The equation of state of the ionic Hubbard model on a chain with four-rings and four sites per cell

Spin-½ electrons move on an infinite one-dimensional lattice with sites A, B, C and D in each cell. Each cell's bonds, with the far end's cell offset in brackets, are of six types:
  α: A–B
  β: A–D
  γ: B–C
  δ: A–D(1)
  ζ: C–D(1)
  θ: D–A(1)
Coordination numbers are 4 for A and D, and 2 for B and C.

  H = −Σ_bonds t T_ij + Σ_sites [U d_i + ε n_i],

with T_ij = Σ_σ (c†_iσ c_jσ + h.c.), n_i = n_i↑ + n_i↓ and d_i = n_i↑ n_i↓. Here t = 1 and U = 4; ε = −0.5 on A and C; ε = 0.5 on B and D. Let e(n) be the ground-state energy per site at n electrons per site. What do bounds on it prove about the chemical potential, the charge gap at n = 1 and phase separation?

Bounds are rounded outwards (lower ones down, upper ones up), and the lines' intercepts down. Percentages come from the printed numbers.

Lower bounds come from Anderson's argument. In a symmetry-averaged state equivalent terms have equal means, so one cell of H − μ Σ n_i has the same mean as any cluster operator h with the same total coefficient for each type of term. That mean is at least the lowest level of h over all particle numbers, or the sum of these if several clusters share h. The coefficients are optimized on the sites A0 B0 C0 D1 (I) and A0 D0 A1 D1 (II), and then on A0 B0 C0 D0 A1 D1 A2, there with T_ij and S_i·S_j allowed on further pairs (S_i the spin at i), in 2 s a point. Sites are named by position, so B1 is site B of cell 1. Upper bounds are from matrix-product states of bond dimension up to 56. The gap between the two is given relative to the energy that the upper bound gains over uncorrelated sites, filled at random so as to minimize just the on-site terms.

At n = 1, with sites numbered from 1 as listed, the coefficients on four sites, at μ = 2.04, round to
  h on I = −T_12 − T_23 − 0.81 T_14 − T_34 + 1.15 d_1 + 4 d_2 + 4 d_3 + 1.15 d_4 − 0.85 n_1 − 1.54 n_2 − 2.54 n_3 − 0.38 n_4.
  h on II = −0.5 T_12 − 0.5 T_34 − 0.19 T_14 − T_23 − 0.07 d_1 + 2.92 d_3 + 2.92 d_2 − 0.07 d_4 + 0.02 n_1 − 1.71 n_3 − 1.21 n_2 + 0.05 n_4.
With 0, 1, 2, … electrons the lowest levels are about 0.00, −3.60, −6.35, −7.31, −7.813, −7.39, −6.51, −3.84, −0.32 on I; 0.00, −2.59, −4.26, −4.311, −4.338, −4.311, −4.26, −2.59, 0.00 on II. The proved minima give e ≥ [−7.8132 − 4.3379 + 2.04 × 4]/4 ≥ −0.998.

The table's other lower bounds, including all those on 7 sites, come from separate certificates that are not shown. Unless stated otherwise, what follows uses the better lower bound in each row. Each certificate holds at every density, as a line of slope μ below e(n).
n | lower bound, 4 sites | lower bound, 7 sites | upper bound | uncorrelated sites | gap | the better bound's line
1/4 | −0.809 | −0.780 | −0.664 | −0.125 | 22% | −0.367 − 1.654n
1/2 | −1.355 | −1.079 | −1.010 | −0.250 | 9.1% | −0.73 − 0.699n
3/4 | −1.263 | −1.098 | −0.970 | −0.125 | 15% | −1.378 + 0.373n
1 | −0.998 | −0.859 | −0.712 | 0 | 21% | −3.366 + 2.507n
5/4 | −0.263 | −0.118 | 0.030 | 0.875 | 18% | −4.561 + 3.554n
3/2 | 0.645 | 0.904 | 0.990 | 1.750 | 11% | −6.166 + 4.713n
7/4 | 2.191 | 2.209 | 2.336 | 2.875 | 24% | −8.26 + 5.982n
Exactly, e(0) = 0 and e(2) = 4.

Since e is convex, its slopes on either side of n lie between those of any chords to a lower and a higher density. The best chords give:
  n = 1/4: μ ≥ (−0.780 − 0)/0.25 ≥ −3.12 and μ ≤ (−1.010 + 0.780)/0.25 ≤ −0.92
  n = 1/2: μ ≥ (−1.079 + 0.664)/0.25 ≥ −1.66 and μ ≤ (−0.970 + 1.079)/0.25 ≤ 0.44
  n = 3/4: μ ≥ (−1.098 + 1.010)/0.25 ≥ −0.36 and μ ≤ (−0.712 + 1.098)/0.25 ≤ 1.55
  n = 1: μ ≥ (−0.859 + 0.970)/0.25 ≥ 0.44 and μ ≤ (0.030 + 0.859)/0.25 ≤ 3.56
  n = 5/4: μ ≥ (−0.118 + 0.712)/0.25 ≥ 2.37 and μ ≤ (0.990 + 0.118)/0.25 ≤ 4.44
  n = 3/2: μ ≥ (0.904 − 0.030)/0.25 ≥ 3.49 and μ ≤ (2.336 − 0.904)/0.25 ≤ 5.73
  n = 7/4: μ ≥ (2.209 − 0.990)/0.25 ≥ 4.87 and μ ≤ (4 − 2.209)/0.25 ≤ 7.17
The charge gap at n = 1, the jump of the slope, is at most 3.56 − 0.44 = 3.12. Chords cannot show that it is positive.

If two densities coexist, e is linear between them. That rules out these pairs, and any that enclose them:
  0 and 1/2: mixed with weights 1/2 and 1/2, they have energy at least −0.540, but e(1/4) ≤ −0.664;
  1/4 and 3/4: mixed with weights 1/2 and 1/2, they have energy at least −0.939, but e(1/2) ≤ −1.010;
  1/2 and 1: mixed with weights 1/2 and 1/2, they have energy at least −0.969, but e(3/4) ≤ −0.970;
  3/4 and 5/4: mixed with weights 1/2 and 1/2, they have energy at least −0.608, but e(1) ≤ −0.712;
  5/4 and 7/4: mixed with weights 1/2 and 1/2, they have energy at least 1.045, but e(3/2) ≤ 0.990;
  3/2 and 2: mixed with weights 1/2 and 1/2, they have energy at least 2.452, but e(7/4) ≤ 2.336.

At a given μ the density minimizes e − μn. A line a + sn and a trial value Φ of e − μn then require a + (s − μ)n ≤ Φ.
  At μ = 0 the state with n = 1/2 reaches −1.010, so n ≥ (−1.010 + 0.730)/(−0.699) ≥ 0.40 and n ≤ (−1.010 + 3.366)/2.507 ≤ 0.94.
  At μ = 1.5 the state with n = 1 reaches −2.212, so n ≥ (−2.212 + 1.378)/(0.373 − 1.5) ≥ 0.74 and n ≤ (−2.212 + 4.561)/(3.554 − 1.5) ≤ 1.15.
  At μ = 3 the state with n = 5/4 reaches −3.720, so n ≥ (−3.720 + 1.378)/(0.373 − 3) ≥ 0.89 and n ≤ (−3.720 + 6.166)/(4.713 − 3) ≤ 1.43.
  At μ = 4.5 the state with n = 3/2 reaches −5.760, so n ≥ (−5.760 + 4.561)/(3.554 − 4.5) ≥ 1.26 and n ≤ (−5.760 + 8.260)/(5.982 − 4.5) ≤ 1.69.